Ground-state energy of a 1:1:1 mixture of point ions with Z = 1, 4 and 8 in 2 dimensions

Classical point ions of the species P, Q and R, with charges Z = 1, 4 and 8, fill a plane in the proportions 1:1:1. The pair energy is Z_i Z_j/r. A rigid background of charge density −1 neutralizes them, so a formula unit takes the area 13. Bound E₀, the infimum of the energy per formula unit PQR over all periodic arrangements, with any cell.

Bounds are rounded outwards (lower ones down, upper ones up). Gaps and other differences come from the printed bounds.

Write 1/r = ∫ exp(−τr²) dτ/√(πτ). Each Gaussian is nonnegative and so is its transform, so it contributes at least the larger of 0 and ½[13π/τ − 81], from the mean density and ΣZ² = 81, before the background removes the first term. They cross at τ = (13/81)π. Integrating gives Onsager's smearing bound, E₀ ≥ −2 × 81 × √(13/81) ≥ −64.90.

Neutral crystals can coexist as thick slabs, and their energies add. The table gives Ewald energies per particle. It has the pure crystals and the best compounds tried (overall or for this composition), whose free parameters are tuned within a range.
formula | structure type | if unmixed | change | value, at most
P | triangular | – | – | −1.96051
Q | triangular | – | – | −15.68412
R | triangular | – | – | −44.36140
PR | checkerboard | −23.16096 | −0.12 | −23.28049
PQR | three-sublattice | −20.66868 | 0.15 | −20.51932
P₂Q | double rows (b/a = 2.63) | −6.53505 | −0.042 | −6.57680
P₂R | double rows (b/a = 2.2) | −16.09414 | −0.13 | −16.22034
P₂R | centred honeycomb | −16.09414 | −0.12 | −16.21114
P₄Q | squares in squares | −4.70523 | −0.030 | −4.73502
P₄R | squares in squares | −10.44069 | −0.11 | −10.55333
P₆R | triangles in triangles | −8.01778 | −0.11 | −8.13177
The lowest combination with the right composition is Q + PR, with E ≤ −62.2451. Here PR is p4mm with a = 3.000, P at (0, 0), R at (1/2, 1/2).

More generally, replace each pair energy by a smooth h_ij(r) that is no larger. If the matrix of Fourier transforms ĥ_ij(k) is positive semidefinite, the sum of h over all pairs and self-pairs is a sum of squares over k, so keeping k = 0 alone gives E₀ ≥ [Σ n_i n_j ∫(h_ij − v_ij)/13 − Σ n_i h_ii(0)]/2, where n = 1, 1, 1 and v_ij is the true pair energy. A semidefinite program takes h_ij as a Gaussian-smoothed pair energy plus a polynomial in r² times a Gaussian, and interval arithmetic verifies it. Its dual is the relaxed optimum, a set of neighbour shells (uncertified, and counted only above 0.02 neighbours) that no crystal need have. The table has the nearest shell of the pairs with R. Gaps are relative to the size of the upper bound.
method | R around P | R around Q | R around R | lower bound | gap | seconds (per Gaussian width)
Gaussians | – | – | – | −64.90 | 4.3% | –
degree 3 | 2.27 at 2.15 | 4.33 at 2.67 | 2.53 at 3.15 | −62.467 | 0.36% | 1.4
degree 7 | 2.86 at 2.07 | 3.78 at 2.60 | 1.96 at 3.10 | −62.3183 | 0.12% | 2.3
degree 15 | 2.92 at 2.06 | 3.69 at 2.60 | 1.69 at 3.06 | −62.3086 | 0.10% | 4.8
degree 25 | 2.92 at 2.06 | 3.68 at 2.60 | 1.68 at 3.06 | −62.3083 | 0.10% | 10
So −62.3083 ≤ E₀ ≤ −62.2451. For comparison, Q has 6 Q around Q at 2.15; PR has 4 P around P at 3.00, 4 R around P at 2.12 and 4 R around R at 3.00.

Do the species mix? For one species with Z = 1 at density 1, the same method proves an energy ε of at least −1.9605158 per particle. By scaling, a fully separated state, whatever its crystals, has E ≥ Σ n Z^(3/2) ε ≥ −62.0061, and the pure crystals above give E ≤ −62.0060. The combination above is lower, so mixing saves between 0.239 and 0.3023 per formula unit.